Heat-bath dynamics of the ferromagnetic Ising chain in a field

Each site of an infinite chain has a spin + or −. A configuration's weight has a factor 2 for each pair of equal neighbours and 3 for each + spin. At rate 1 each site is redrawn given all the others. Bound the generator's gap Δ in equilibrium.

All bounds are rounded outwards (lower ones down, upper ones up). The percentage width comes from the printed bounds.

Minus the generator is H = Σhᵢ, with projectors hᵢ = 1 − (conditional average over site i). In each context, with a dot for that site, the odds of +:− are
12:1 in +·+
3:1 in +·− −·+
3:4 in −·−

Path coupling gives Δ ≥ κ if a one-site difference between two copies always heals faster, by κ, than it spreads. It spreads to a neighbour at the difference of that neighbour's two flip rates. The worst contexts, one for each net rate:
context | healing rate | spreading rates at offsets −1,1 | net
++·++ | 1 | 9/52, 9/52 | 17/26
++·+− | 1 | 9/52, 9/28 | 46/91
−+·+− | 1 | 9/28, 9/28 | 5/14
So Δ ≥ 5/14.

H² is H plus anticommutators, and only nearby ones can be negative. They obey {hᵢ,hⱼ} ≥ −c(hᵢ + hⱼ), with c the largest canonical correlation below 1 between the two sites, given the rest. The leading cases, one for each nonzero value:
context | joint weights | c²
+··+ | [[36,3], [3,1]] | 27²/(39·4·39·4) = 81/2704
+··− | [[36,12], [3,4]] | 108²/(48·7·39·16) = 81/1456
−··− | [[9,3], [3,4]] | 27²/(12·7·12·7) = 81/784
So c ≤ 9/28: H² ≥ (1 − 2c)H gives Δ ≥ 5/14.

The transfer matrix on +, − is [[6,1], [3,2]]. From x² − 8x + 9 = 0 its top eigenvalue is 4 + √7, with left vector (1, 0.2153) and right (1, 0.6458). Unrounded, these give P(++) = 0.793, P(+−) = 0.085, P(−+) = 0.085, P(−−) = 0.037.

Upper bounds. A test function Σₓe^(ikx)uₓ gives Δ ≤ f/S, its Dirichlet form over its variance, per site. Below, [w] is 1 where the string w occurs and 0 elsewhere. For u = spin at k = 0, f sums probability × rate × |change|² over one direction of each move that contributes: +(−→+)+ 0.0596 × 12/13 × 4; +(−→+)− 0.0257 × 3/4 × 4; −(−→+)+ 0.0257 × 3/4 × 4; −(−→+)− 0.0111 × 3/7 × 4. S is the Fourier sum of the covariances at all distances, and both come from unrounded values. The best few distinct bounds from each length of string, with k the best multiple of π/2 or π/3 for each u:
u | mean | covariance at distance 0, 1, … | k | S | f | Δ ≤
spin | 0.756 | 0.429, 0.0873, 0.0178 | 0 | 0.648 | 0.393 | 0.607
[++] | 0.793 | 0.164, 0.0873, 0.0178 | 0 | 0.384 | 0.259 | 0.675
[−−] | 0.0367 | 0.0354, 0.00970, 0.00198 | 0 | 0.0598 | 0.0575 | 0.962
[+++] | 0.716 | 0.204, 0.134, 0.0712 | 0 | 0.6502 | 0.4778 | 0.735
[++−] | 0.0770 | 0.0711, −0.00593, −0.00593 | π/3 | 0.0737 | 0.0810 | 1.10
[++++] | 0.646 | 0.229, 0.166, 0.109, 0.0580 | 0 | 0.9245 | 0.7249 | 0.785
Optimizing u on 2, 3, 4, 7, 9 sites (2, 4, 8, 64, 256 parameters, 0.4 s) gives Δ ≤ 0.6065, 0.60454, 0.604318, 0.604293, 0.604293 at k = 0.

Lower bounds. Let εₘ be the least nonzero level of m consecutive terms with the worst fixed boundary. Terms more than 1 apart commute, so their products are ≥ 0, and ‖h‖ ≤ 1. Squaring the block and adding its translates, as Knabe did, then gives Δ ≥ (mεₘ − 1)/(m − 1). Gosset and Mozgunov's weights j(m + 1 − j) on the terms give (75/77)(ε₈ − 1/15) at m = 8. A semidefinite program also finds a γ for which H² − γH splits into positive m-term pieces and positive distant products, so Δ ≥ γ.
m | largest matrix | εₘ ≥ | that boundary | Knabe | Gosset–Mozgunov | unknowns in the program | γ | seconds
2 | 4 | 19/28 | −…− | 5/14 | 5/14 | 4 | 0.525 | 0.01
3 | 8 | 0.6161 | −…− | 0.424 | 0.439 | 24 | 0.593 | 0.02
4 | 16 | 0.6039 | −…− | 0.471 | 0.480 | 112 | 0.6026 | 0.03
5 | 32 | 0.6021 | −…− | 0.502 | 0.502 | 480 | 0.60410 | 0.09
6 | 64 | 0.6022 | −…− | 0.522 | 0.513 | 1984 | 0.604259 | 2
7 | 128 | 0.6025 | −…− | 0.536 | 0.519 | – | not run | 0.02
8 | 256 | 0.6028 | −…− | 0.546 | 0.522 | – | not run | 0.1

So 0.604259 ≤ Δ ≤ 0.604293, a width of 0.0056% of the upper bound.